Frustrating spins 1 on a polyhedron of 5 triangles, 2 quadrilaterals and 1 pentagon

All 8 sites have spin s = 1. H = Σ J Sᵢ·Sⱼ over 14 bonds:
J = 1 on 1–2, 2–3, 3–5, 3–6, 4–5, 6–7, 6–8
J = x on 1–3, 1–8, 2–6, 3–4, 4–7, 5–6, 7–8
As x rises from 0, bound the first point x* at which the ground state's total spin changes.

Bounds are rounded outwards (lower ones down, upper ones up), and the intercepts and slopes of the states' lines are rounded up. Percentages come from the printed bounds.

Write H = A + xB. For x ≤ 0, Lieb–Mattis applies to the sublattices {1,3,4,7,8} and {2,5,6}, of spins 5×1 = 5 and 3×1 = 3, so S = 2. Let E be the lowest energy with S = 2, and F that of the other 8 sectors. Certified diagonalization (<0.1 s) gives, at x = 0:
S | multiplets | energy ≥ | slope ⟨B⟩ ≤
0 | 91 | −8.635 | 0.810
1 | 232 | −9.079 | 2.753
2 | 280 | −9.564 | 5.516
3 | 238 | −8.209 | 5.555
4 | 154 | −6.393 | 5.638
5 | 76 | −4.116 | 5.628
The 3 sectors left out have energy ≥ −1.353.

Split B into solvable pieces, with S(…) summing spins:
  0.5 S₁·S(3,8) ≥ −0.5×1×(2 + 1) = −1.5; likewise S₄·S(3,7)
  0.5 S₃·S(1,4) ≥ −0.5×1×(2 + 1) = −1.5
  S₆·S(2,5) ≥ −1×(2 + 1) = −3
  0.5 S₇·S(4,8) ≥ −0.5×1×(2 + 1) = −1.5; likewise S₈·S(1,7)
Pairs in several pieces get their full J: 2×0.5 = 1 on 1–3, 1–8, 7–8 (and pairs equivalent by symmetry). So B ≥ −2×1.5 − 1.5 − 3 − 2×1.5 = −10.5. By Weyl, F ≥ −9.079 − 10.5x while E's state at x = 0 gives E ≤ −9.563 + 5.516x, so x* ≥ 0.484/16.016 ≥ 0.0302.

E and F are concave, so they lie above their chords and below their states' lines ⟨A⟩ + x⟨B⟩. The spin holds while one of E's lines is under F's chords, and has changed once one of F's lines is under E's chords. A coarse scan first finds the spin changed at x = 0.5, so start there.
x = 0.5: E ≥ −8.122 with line −7.143 − 1.954x, and F ≥ −9.03 (S = 0) with line −7.885 − 2.287x.
  −9.563 + 5.516x minus F's chord is −0.484 at 0 and 2.225 at 0.5, so x* ≥ 0.5×0.484/2.709 ≥ 0.089.
  −7.885 − 2.287x minus E's chord is 1.679 at 0 and −0.9065 at 0.5, so x* ≤ 0.5×1.679/2.5855 ≤ 0.33.
x = 0.2: E ≥ −8.578 with line −9.403 + 4.128x, and F ≥ −8.657 (S = 1) with line −8.919 + 1.315x.
  −9.403 + 4.128x minus F's chord is −0.324 at 0 and 0.0796 at 0.2, so x* ≥ 0.2×0.324/0.4036 ≥ 0.160.
  −8.919 + 1.315x minus E's chord is 0.645 at 0 and −0.078 at 0.2, so x* ≤ 0.2×0.645/0.723 ≤ 0.179.
x = 0.17: E ≥ −8.7061 with line −9.4594 + 4.4317x, and F ≥ −8.7001 (S = 1) with line −8.9718 + 1.5987x.
  [0, 0.17] is safe: at worst, at 0.17, −8.706 < −8.701.
  −9.4594 + 4.4317x minus F's chord is −0.005911 at 0.17 and 0.08394 at 0.2, so x* ≥ 0.17 + 0.03×0.005911/0.089851 ≥ 0.1719.
  −8.9718 + 1.5987x minus E's chord is 0.006079 at 0.17 and −0.07406 at 0.2, so x* ≤ 0.17 + 0.03×0.006079/0.080139 ≤ 0.1723.

So 0.1719 ≤ x* ≤ 0.1723. The width is 0.23% of the lower end, and Weyl's bound reached 18% of that end. To first order in x, S = 1 would cross at (−9.079 + 9.564)/(5.516 − 2.753) ≈ 0.176. Classical spins start to cant near 0.125. Further diagonalization finds a ground state with S = 1 at x = 0.173; S = 0 at x = 0.5 and 1; S = 1 at x = 1.5, 2, 3, 5 and 10.